Which operators carry a lower bound: 7 electrons in 6 orbitals of O=CHO···Cl···SiH₃ with Cl 2.09 Å from O2 and 2.54 Å from Si

The reacting complex O=CHO···Cl···SiH₃, with Cl 2.09 Å from O2 and 2.54 Å from Si, in a straight line. Its heavy atoms lie in the xy plane. Bond lengths in Å: Si–H8 1.46. We keep 7 electrons in 6 delocalized ROHF/6-31G orbitals of the doublet, named by their main parts, and freeze the other 50. Filled in the mean field: 1 = σ(Cl–Si) + σ(Si–H8), 2 = pz(O2), 3 = σ(Cl–Si) − σ(Si–H8). Half filled: 4 = p(O2). Empty: 5 = σ*(Cl–Si), 6 = σ*(Si–H8).

Let a_p and b_p remove an up and a down electron from orbital p, and E_pq = a_p†a_q + b_p†b_q. Then H = Σ h_pq E_pq + ½ Σ (pq|rs) (E_pq E_rs − δ_qr E_ps) is defined by these rounded integrals, with h_pq = h_qp and (pq|rs) = (qp|rs) = (rs|pq). Any others are set to zero. That can drop small repulsion integrals, apart from their mean field, which we add to h. With that and the rounding, this H is only a model of the active space. Energies are in millihartree.
h11 = −1980, h22 = −2606, h33 = −2058, h44 = −2548, h55 = −1590, h66 = −1268, h12 = −4, h13 = −94, h14 = 69, h15 = 22, h16 = 3, h26 = 8, h34 = 233, h35 = −95, h36 = −33, h45 = −96, h46 = −12, h56 = 63
(11|11) = 476, (11|22) = 122, (11|33) = 289, (11|44) = 140, (11|55) = 309, (11|66) = 451, (22|22) = 728, (22|33) = 218, (22|44) = 640, (22|55) = 168, (22|66) = 106, (33|33) = 375, (33|44) = 247, (33|55) = 328, (33|66) = 264, (44|44) = 693, (44|55) = 193, (44|66) = 123, (55|55) = 350, (55|66) = 295, (66|66) = 473
(13|13) = 81, (14|14) = 7, (15|15) = 33, (16|16) = 99, (23|23) = 3, (24|24) = 34, (34|34) = 40, (35|35) = 73, (36|36) = 30, (45|45) = 22, (46|46) = 2, (56|56) = 21
(11|12) = −2, (11|13) = −91, (11|14) = 8, (11|15) = −16, (11|16) = −47, (11|34) = 36, (11|35) = −38, (11|36) = 41, (11|45) = −32, (11|46) = 9, (11|56) = −32, (22|12) = 3, (22|13) = 46, (22|14) = −36, (22|15) = 6, (22|16) = 5, (22|26) = −4, (22|34) = −110, (22|35) = 33, (22|36) = −2, (22|45) = 78, (22|56) = −2, (33|13) = 48, (33|14) = 14, (33|15) = 9, (33|16) = 3, (33|34) = 30, (33|35) = 56, (33|45) = 2, (33|56) = −7, (44|12) = 3, (44|13) = 52, (44|14) = −37, (44|15) = 5, (44|16) = 7, (44|26) = −3, (44|34) = −115, (44|35) = 35, (44|36) = −3, (44|45) = 83, (44|56) = −3, (55|13) = 24, (55|14) = 18, (55|15) = −18, (55|16) = 35, (55|34) = 37, (55|35) = 3, (55|36) = −12, (55|45) = −22, (55|56) = −5, (66|12) = −2, (66|13) = −99, (66|14) = 5, (66|15) = −7, (66|16) = −66, (66|26) = 2, (66|34) = 36, (66|35) = −55, (66|36) = 41, (66|45) = −36, (66|46) = 7, (66|56) = −20
(12|24) = −3, (13|14) = 8, (13|15) = −4, (13|16) = 41, (13|35) = 46, (13|36) = −23, (13|45) = 13, (13|46) = −3, (13|56) = 4, (14|15) = −7, (14|16) = 8, (14|34) = 15, (14|35) = 2, (14|36) = −2, (14|45) = −8, (14|56) = −3, (15|16) = −22, (15|34) = −3, (15|35) = 22, (15|36) = 3, (15|45) = 11, (15|46) = −3, (15|56) = 13, (16|34) = 3, (16|35) = −2, (16|36) = −47, (16|45) = −6, (16|46) = −4, (16|56) = 10, (23|24) = −9, (24|25) = 5, (34|36) = −2, (34|45) = −22, (35|36) = 2, (35|45) = 22, (35|56) = −4, (36|45) = 2, (36|46) = 5, (36|56) = −16, (46|56) = −5

E₀ is the lowest energy of this finite-basis H for 7 electrons with total spin 1/2. ⟨H⟩ is linear in the moments γ_pq = ⟨E_pq⟩ and Γ(pq|rs) = ⟨E_pq E_rs⟩ − δ_qr γ_ps, the spin-free one- and two-electron reduced density matrices (RDMs). As H is real, we can take the state to be real, with γ_pq = γ_qp and Γ(pq|rs) = Γ(rs|pq) = Γ(qp|sr). Minimizing ⟨H⟩ over all values of the moments that meet a chosen set of necessary conditions is a semidefinite program, and gives a lower bound (the variational 2-RDM method, or bootstrap).

Our operators are the excitations E_pq, the triplet excitations M_pq = √6 b_p†a_q, the singlet pairs S_pq = b_q a_p + b_p a_q, the triplet pairs T_pq = √6 a_q a_p, the hole pairs S† and T†, and c_p = √2 a_p and c†. The square roots only clear fractions. Averaging a state over all directions of its spin leaves γ and Γ unchanged, so we always do so, for trial states too. Then γ and Γ determine the averages of our operators' products. Normal ordering gives
⟨M_pq†M_rs⟩ = 3δ_pr γ_qs − Γ(qp|rs) − 2Γ(qs|rp)
⟨S_pq†S_rs⟩ = Γ(pr|qs) + Γ(ps|qr)
⟨T_pq†T_rs⟩ = Γ(pr|qs) − Γ(ps|qr)
For holes, add 2δ_pq w_rs + 2δ_rs w_pq − δ_ps w_rq − δ_rq w_ps to each Γ(pq|rs), where w = δ − γ.

The N-representability conditions that we impose are:
- Sum rules, two for the number of electrons and one for the total spin: Σ γ_pp = 7, Σ_r Γ(pq|rr) = 6γ_pq and Σ Γ(pq|qp) = −12.
- Box bounds: 0 ≤ γ_pp ≤ 2, 0 ≤ Γ(pp|qq) ≤ 4, and any other γ is within ±1 and Γ within ±2.
- ⟨A†A⟩ ≥ 0 for each single operator A above.
- The square O†O has ⟨O†O⟩ ≥ 0 for every real combination O of the operators in a chosen basis, so that their moment matrix ⟨A†B⟩ is positive semidefinite. It has a block for each type of operator, and the constant 1 counts as type E. Complete blocks give the P (S, T), Q (S†, T†) and G (E, M) conditions.

This H is small enough to diagonalize, so we do that first. To make a trial state, we take the main kets of the exact lowest state, and optimize and round their amplitudes. This trial state, which we don't normalize, gives an upper bound. In its kets, pq creates the singlet pair a_p†b_q† + a_q†b_p†, pp creates a_p†b_p†, and a lone p creates a_p†.
ψ = 200|11 22 33 4⟩ − 19|11 22 55 4⟩ + 18|11 22 34 5⟩ − 15|22 33 66 4⟩ − 11|11 22 33 5⟩ − 8|13 22 66 4⟩ + 7|11 22 55 3⟩ + 6|13 22 55 4⟩ − 6|22 33 55 4⟩ + 5|11 22 35 4⟩ − 5|11 22 66 4⟩ + 4|11 22 44 3⟩ + 4|14 22 33 5⟩ + 4|22 33 56 4⟩ + 3|22 33 55 1⟩ + 2|22 33 44 6⟩ + 2|22 55 66 4⟩ − |22 33 56 1⟩ − |22 34 66 5⟩
Its energy is U ≈ −9962.661, and its correlation energy, counted from its first ket, is 27. The orbitals hold 1.98, 2.00, 1.96, 1.00, 0.04 and 0.02 electrons. By the gap we mean U minus the lower bound, and by a gain or loss a rise or fall of the lower bound. We also use E₀ to judge our progress and decide when to stop.

We start with all 157 operators in the basis. The bound is then −9966.58, and the gap is 3.92. Adding the T1 and T2 conditions as well, ⟨O†O + OO†⟩ ≥ 0 for every cubic O, would leave 0.696. The question is which of our operators the bound needs, if we let the gap grow to a limit of about 15. Choices are made before rounding, and ties or very near ties are broken arbitrarily. Gains, losses and computed bounds follow from the rounded gaps, so a very small gain or loss shows as zero. Moments, matrix entries, weights and other diagnostics are each rounded from unrounded values, so they can disagree in the last digits, or show as zero when small. Numbers are computed in floating point unless they are called proved. Proved bounds are rounded outwards, and the windows between them come from the printed numbers, as do percentages. By the minimizer we mean the optimal moments, taken near their analytic centre if they aren't unique.

Leaving aside the smallest blocks:
block | operators | gap without it | gap with no other block
E | 37 | 120.6 | 57.8
M | 36 | 9.15 | 1796
S | 21 | 5.68 | 5187
S† | 21 | 14.49 | 3904
T | 15 | 3.98 | 11332
T† | 15 | 4.15 | 10145

The dual solution is a certificate: it writes ⟨H⟩ as the bound plus nonnegative terms, such as weighted squares. A term's slack is its value in ψ, so the slacks add up to the gap and show where the bound, or ψ, falls short. In a tight certificate, an operator's square can therefore have a large weight only if the operator nearly annihilates ψ. A certificate's split into squares isn't unique, so squares that we quote in different places can come from different splits.

These are some of the certificate's main squares:
weight | operator | slack
281 | E66 + 0.91 E11 + 0.5 E55 − 2.63 + … | 0.84
154 | E16 − 0.47 E36 − 0.2 E15 − 0.31 + … | 0.22
80 | E55 + 0.85 E33 + 0.6 E13 − 1.88 + … | 0.27
76 | M35 + 0.39 M15 − 0.11 M53 + 0.11 M44 + … | 0.55
58 | S11† − 0.76 S13† + 0.32 S33† + 0.12 S66† + … | 0.22
46 | M16 − 0.49 M36 + 0.47 M11 + 0.26 M66 + … | 0.22
Since E16 takes an electron from the nearly empty σ*(Si–H8), it nearly annihilates ψ, and its square averages to only 0.015 there.
To see why M35 and M53 go together, note that M35|11 22 55 4⟩ = −M53|11 22 33 4⟩. These kets have amplitudes −19 and 200 in ψ, so they cancel in M35 − 0.095 M53. Its square averages to 0.033 in ψ, against 0.085 for M35 alone.
Note that S11†|22 33 66 4⟩ = S66†|11 22 33 4⟩. These kets have amplitudes −15 and 200 in ψ, so they cancel in S11† + 0.075 S66†. Its square averages to 0.0072 in ψ, against 0.029 for S11† alone.

We first remove the whole of blocks T, c and c†, which leaves a gap of 3.98. We then try removing each operator in turn, and drop E12, E21, E22, E23, E32, E42, E52, M12, M21, M22, M23, M24, M25, M32, M42, M52, M62, S12, S22, S23, S24, S25, S26, S26†, T13†, T14†, T25†, T26†, T34† and T56†, which add little. That leaves a gap of 4.06. From here we remove one operator at a time. Removing an operator is like adding an infinite ε to its diagonal entry in the moment matrix. As ε grows, the bound falls at the rate Z, the operator's diagonal entry in the certificate's Gram matrix. But Z shrinks as other operators take over, at first over the range r = −Z/(dZ/dε). So Zr is a rough guide to the loss. It is usually too low, and far too low if the others can't take over fully. One extra solve gives Z and r for every operator, from the interior-point solver's Hessian on the central path at a barrier weight of gap/200. The first time, we try every removal by solving again. After that we try the four with the least Zr, five at random, and those that lost least when last tried. We take the one that loses least, and the tables show it with a random sample of the others that we tried.

Next we remove these, with the gap after each: T45† → 4.06; M46 → 4.07; E62 → 4.08; T35† → 4.10; T36† → 4.10; T16† → 4.10; T15† → 4.11; M64 → 4.13; E25 → 4.16; S36† → 4.20.

With 90 operators left, the gap is 4.20. We try 11 removals, and show 5.
operator | Z | r | Zr | loss
E53 | 0.61 | 0.81 | 0.49 | 1.21
M34 | 1.0 | 0.052 | 0.052 | 0.10
M41 | 0.018 | 1.9 | 0.034 | 0.03
S56 | 13 | 0.0057 | 0.074 | 0.04
T46† | 0.010 | 3.5 | 0.035 | 0.05
We remove M41.

Next we remove S56, which leaves a gap of 4.27.

With 88 operators left, the gap is 4.27. We try 12 removals, and show 6.
operator | Z | r | Zr | loss
E15 | 19 | 0.020 | 0.38 | 1.28
E26 | 10 | 0.0086 | 0.086 | 20.52
M14 | 0.57 | 0.051 | 0.029 | 0.04
M45 | 1.8 | 0.029 | 0.052 | 0.07
M65 | 0.43 | 0.14 | 0.060 | 0.07
S15 | 2.2 | 0.017 | 0.037 | 0.06
We remove M14.

Next we remove these, with the gap after each: T46† → 4.35; S15 → 4.39; S14 → 4.46; T12† → 4.50.

With 83 operators left, the gap is 4.50. We try 13 removals, and show 6.
operator | Z | r | Zr | loss
1 | 3507 | 0.0011 | 3.9 | 141.9
E41 | 0.18 | 0.80 | 0.14 | 0.28
E53 | 0.70 | 0.78 | 0.55 | 1.37
M26 | 1.3 | 0.031 | 0.040 | 8.00
M65 | 0.56 | 0.17 | 0.10 | 0.14
S46 | 1.8 | 0.016 | 0.029 | 0.05
We remove S46, which takes a singlet pair from p(O2) and σ*(Si–H8).
The new minimizer has Γ(45|65) = 0.0097 (0.000 in ψ; coefficient 0 in ⟨H⟩), Γ(46|64) = −0.0212 (−0.010 in ψ; coefficient 2 in ⟨H⟩, counting every term with this moment), Γ(33|33) = 1.93, Γ(34|36) = 0.000, Γ(35|35) = −0.210, Γ(44|66) = 0.0266 and Γ(55|55) = 0.043. For O = S46 − 0.4 S55 − 0.05 S33,
⟨O†O⟩ = [Γ(44|66) + Γ(46|64)] + 0.32Γ(55|55) + 0.005Γ(33|33) − 1.6Γ(45|65) − 0.2Γ(34|36) + 0.08Γ(35|35) = 0.0054 + 0.0138 + 0.0097 − 0.0155 + 0.0000 − 0.0168 = −0.0034, against 0.012 in ψ.

With 82 operators left, the gap is 4.55. We try 11 removals, and show 5.
operator | Z | r | Zr | loss
M34 | 0.82 | 0.060 | 0.049 | 0.13
M45 | 2.2 | 0.037 | 0.081 | 0.09
S16† | 10 | 0.010 | 0.10 | 0.10
S23† | 24 | 0.010 | 0.24 | 0.91
S25† | 5.3 | 0.0087 | 0.046 | 20.93
We remove M45, which moves an electron from σ*(Cl–Si) to p(O2) and flips its spin.
The new minimizer has Γ(66|66) = 0.022 (0.018 in ψ) and Γ(45|65) = 0.012 (0.000 in ψ; coefficient 0 in ⟨H⟩). For A = M66, B = M56, C = M45 and D = M65,
⟨A†A⟩ = 3γ66 − 3Γ(66|66) = 0.0041
⟨A†B⟩ = −3Γ(56|66) = 0.0103, ⟨B†B⟩ = 3γ66 − 2Γ(55|66) − Γ(56|65) = 0.0543
⟨A†C⟩ = −Γ(45|66) − 2Γ(46|65) = 0.0009, ⟨B†C⟩ = −3Γ(45|65) = −0.0369, ⟨C†C⟩ = 3γ55 − 2Γ(44|55) − Γ(45|54) = 0.056
⟨A†D⟩ = 3γ56 − 3Γ(56|66) = 0.0083, ⟨B†D⟩ = −3Γ(56|56) = −0.027, ⟨C†D⟩ = −Γ(45|56) − 2Γ(46|55) = −0.009, ⟨D†D⟩ = 3γ55 − 2Γ(55|66) − Γ(56|65) = 0.146
So O = A − 0.5B − 0.3C − 0.2D has ⟨O†O⟩ = −0.0032, against 0.017 in ψ.

Next we remove these, with the gap after each: M34 → 4.72; S45 → 4.82; S16† → 4.90.

With 78 operators left, the gap is 4.90. We try 15 removals, and show 7.
operator | Z | r | Zr | loss
E24 | 4.4 | 0.021 | 0.092 | 11.99
M26 | 1.3 | 0.033 | 0.043 | 8.00
M65 | 0.63 | 0.17 | 0.11 | 0.20
S13 | 0.24 | 0.56 | 0.13 | 0.16
S35 | 6.5 | 0.015 | 0.10 | 0.31
S12† | 11 | 0.0053 | 0.058 | 33.6
S46† | 0.092 | 1.0 | 0.092 | 0.11
We remove S46†, which puts a singlet pair into p(O2) and σ*(Si–H8).

Next we remove these, with the gap after each: S13 → 5.16; S56† → 5.33; S34 → 5.56; S36 → 5.81; S16 → 5.92; M65 → 6.02; S35 → 6.23.

With 70 operators left, the gap is 6.23. We try 10 removals, and show 5.
operator | Z | r | Zr | loss
M55 | 3.1 | 0.074 | 0.23 | 0.40
S66 | 5.0 | 0.022 | 0.11 | 0.23
S12† | 12 | 0.0062 | 0.074 | 33.6
S25† | 7.1 | 0.0088 | 0.062 | 20.98
S55† | 0.57 | 1.8 | 1.0 | 1.57
We remove S66, which takes a singlet pair from σ*(Si–H8). That makes S55† matter more: its loss rises from 1.57 to 2.59.
The new minimizer has Γ(46|46) = −0.033 (0.000 in ψ; coefficient 2 in ⟨H⟩), Γ(44|44) = 0.010 and Γ(66|66) = 0.022. For O = S44 + 0.8 S66,
⟨O†O⟩ = 2Γ(44|44) + 1.28Γ(66|66) + 3.2Γ(46|46) = 0.020 + 0.028 − 0.106 = −0.058, against 0.026 in ψ.

Next we remove these, with the gap after each: S11 → 6.51; S33 → 6.62; M55 → 6.89; S55 → 7.29; S44 → 7.29; M56 → 7.71.

With 63 operators left, the gap is 7.71. We try 14 removals, and show 8.
operator | Z | r | Zr | loss
1 | 3173 | 0.0016 | 5.1 | 324
E24 | 4.5 | 0.027 | 0.12 | 11.99
E64 | 0.20 | 1.2 | 0.24 | 0.83
M13 | 5.9 | 0.067 | 0.40 | 0.69
M33 | 2.6 | 0.069 | 0.18 | 0.46
M43 | 0.13 | 2.9 | 0.38 | 0.66
S12† | 12 | 0.0075 | 0.090 | 33.6
S25† | 7.8 | 0.0094 | 0.073 | 21.02
We remove M33.
The new minimizer has Γ(26|33) = −0.054 (0.00 in ψ; coefficient 0 in ⟨H⟩), γ33 = 1.953, γ66 = 0.024, Γ(22|66) = 0.046, Γ(23|36) = 0, Γ(26|62) = −0.023 and Γ(33|33) = 1.945. For O = M26 − 0.8 M33,
⟨O†O⟩ = [3γ66 − 2Γ(22|66) − Γ(26|62)] + 0.64[3γ33 − 3Γ(33|33)] + 1.6[2Γ(23|36) + Γ(26|33)] = 0.003 + 0.015 − 0.086 = −0.068, against 0.036 in ψ.

With 62 operators left, the gap is 8.17. We try 12 removals, and show 6.
operator | Z | r | Zr | loss
E35 | 59 | 0.033 | 1.9 | 32.3
E43 | 0.55 | 0.60 | 0.33 | 0.82
M13 | 5.6 | 0.066 | 0.37 | 0.56
M63 | 0.23 | 3.1 | 0.71 | 1.06
S12† | 14 | 0.0069 | 0.10 | 33.6
T24† | 64 | 0.019 | 1.2 | 0.39
We remove T24†, which puts a triplet pair into pz(O2) and p(O2). That makes the constant matter more: its loss rises from 342 to 664.
The new minimizer has γ34 = −0.063 (−0.031 in ψ; coefficient 466 in ⟨H⟩). For A = T24† and B = T23†,
⟨A†A⟩ = 6 − 3γ22 − 3γ44 + Γ(22|44) − Γ(24|42) = 0
⟨A†B⟩ = −3γ34 + Γ(22|34) − Γ(23|42) = 0.016, ⟨B†B⟩ = 6 − 3γ22 − 3γ33 + Γ(22|33) − Γ(23|32) = 0.008
So O = A − 0.8B has ⟨O†O⟩ = −0.020, against 0 in ψ.

Next we remove these, with the gap after each: T23† → 8.56; M66 → 8.81.

With 59 operators left, the gap is 8.81. We try 12 removals, and show 7.
operator | Z | r | Zr | loss
E13 | 71 | 0.069 | 4.9 | 5.56
E33 | 235 | 0.041 | 10 | 441
M13 | 4.6 | 0.065 | 0.30 | 0.52
M26 | 2.0 | 0.034 | 0.068 | 7.98
M43 | 0.10 | 2.6 | 0.26 | 0.50
S25† | 11 | 0.0081 | 0.089 | 20.95
S33† | 22 | 0.077 | 1.7 | 14.33
We remove M43.

Next we remove E64, which leaves a gap of 9.77.

With 57 operators left, the gap is 9.77. We try 12 removals, and show 6.
operator | Z | r | Zr | loss
E56 | 46 | 0.063 | 2.9 | 69.9
M11 | 7.6 | 0.053 | 0.40 | 0.65
M13 | 4.0 | 0.062 | 0.25 | 0.44
S14† | 23 | 0.044 | 1.0 | 27.5
S23† | 21 | 0.0056 | 0.12 | 35.2
S33† | 26 | 0.088 | 2.3 | 14.29
We remove M13.
The new minimizer has γ11 = 1.964 (1.980 in ψ) and Γ(13|13) = 0.020 (0.009 in ψ; coefficient 81 in ⟨H⟩). For A = M11, B = M13 and C = M31,
⟨A†A⟩ = 3γ11 − 3Γ(11|11) = 0.02
⟨A†B⟩ = 3γ13 − 3Γ(11|13) = 0.017, ⟨B†B⟩ = 3γ33 − 2Γ(11|33) − Γ(13|31) = 0.04
⟨A†C⟩ = −3Γ(11|13) = 0.032, ⟨B†C⟩ = −3Γ(13|13) = −0.061, ⟨C†C⟩ = 3γ11 − 2Γ(11|33) − Γ(13|31) = 0.08
So O = A − B − 0.8C has ⟨O†O⟩ = −0.072, against 0.024 in ψ.

Next we remove these, with the gap after each: M11 → 10.57; M31 → 10.67; S15† → 11.13; M54 → 12.18; M44 → 13.14; M51 → 14.08.

With 50 operators left, the gap is 14.08. We try 12 removals, and show 8.
operator | Z | r | Zr | loss
E13 | 81 | 0.12 | 10 | 75.7
M26 | 1.6 | 0.053 | 0.085 | 7.98
M35 | 8.2 | 0.053 | 0.43 | 0.58
S12† | 23 | 0.0064 | 0.15 | 33.5
S14† | 31 | 0.063 | 2.0 | 27.6
S23† | 30 | 0.0055 | 0.17 | 35.0
S24† | 46 | 0.0043 | 0.20 | 82.8
S25† | 8.7 | 0.014 | 0.12 | 21.0
We remove M35. That makes S55† matter more: its loss rises from 4.92 to 11.55.
The new minimizer has Γ(35|35) = −0.25 (−0.18 in ψ; coefficient 73 in ⟨H⟩) and Γ(33|55) = 0.059 (0.032 in ψ). For A = M35, B = M15 and C = M53,
⟨A†A⟩ = 3γ55 − 2Γ(33|55) − Γ(35|53) = 0.077
⟨A†B⟩ = −2Γ(13|55) − Γ(15|53) = −0.004, ⟨B†B⟩ = 3γ55 − 2Γ(11|55) − Γ(15|51) = 0.08
⟨A†C⟩ = −3Γ(35|35) = 0.75, ⟨B†C⟩ = −3Γ(15|35) = 0.28, ⟨C†C⟩ = 3γ33 − 2Γ(33|55) − Γ(35|53) = 5.77
So O = A + 0.4B − 0.15C has ⟨O†O⟩ = −0.042, against 0.055 in ψ.

Next we remove M53, which leaves a gap of 14.75.

Every removal that we try now would take the gap past our limit, so we stop. A check of all the removals shows that the cheapest, of M15, would raise it to 15.07. We end with these 48 operators, for which the bound is −9977.41 and the gap is 14.75:
Block E: all but E12, E21, E22, E23, E25, E32, E42, E52, E62 and E64
Block M: M15, M16, M26, M36, M61, M63
Block S†: all but S15†, S16†, S26†, S36†, S46† and S56†

Losses don't add. Two operators that can stand in for each other lose more together than the sum, and two that need each other lose less. We try a random 40 of the 767 pairs that share an orbital or a block. These are the three that lose most relative to the sum, the two that lose least, and three more at random:
A | B | without A | without B | without both
E13 | E54 | 75.5 | 7.36 | 134.8
E14 | S24† | 42.7 | 82.8 | 113.7
E34 | M36 | 85.9 | 1.07 | 86.5
E41 | E43 | 2.44 | 2.53 | 4.56
E45 | S45† | 139.5 | 21.3 | 246.4
E51 | E63 | 18.0 | 3.96 | 22.5
E51 | E65 | 18.0 | 35.0 | 97.5
E53 | S33† | 9.31 | 22.0 | 153.5

The sum-of-squares certificate for the conditions that we chose, rounded to rational numbers and verified in exact arithmetic, proves E₀ ≥ −9977.41. These are some of its main squares:
weight | operator | slack
438 | E66 + 0.89 E11 + 0.53 E55 − 2.67 + … | 1.0
204 | E16 + 0.29 E55 − 0.28 E36 − 0.36 + … | 1.7
126 | E55 + 0.69 E33 + 0.47 E34 − 1.95 + … | 0.9
105 | E35 + 0.17 E15 + 0.16 E31 − 0.18 + … | 1.2
57 | S33† + 0.44 S35† + 0.39 S13† + 0.31 S11† + … | 1.0
47 | M16 − 0.38 M36 − 0.14 M15 − 0.13 M61 + … | 0.8
Since E35 puts an electron into the nearly full orbital 3, it nearly annihilates ψ, and its square averages to only 0.022 there.

With the trial state, we have proved −9977.41 ≤ E₀ ≤ −9962.66, a window of 14.75, or 55% of ψ's correlation energy. Our earlier diagonalization gave E₀ ≈ −9963.21, so the lower bound is off by 14.20 and the upper by 0.55.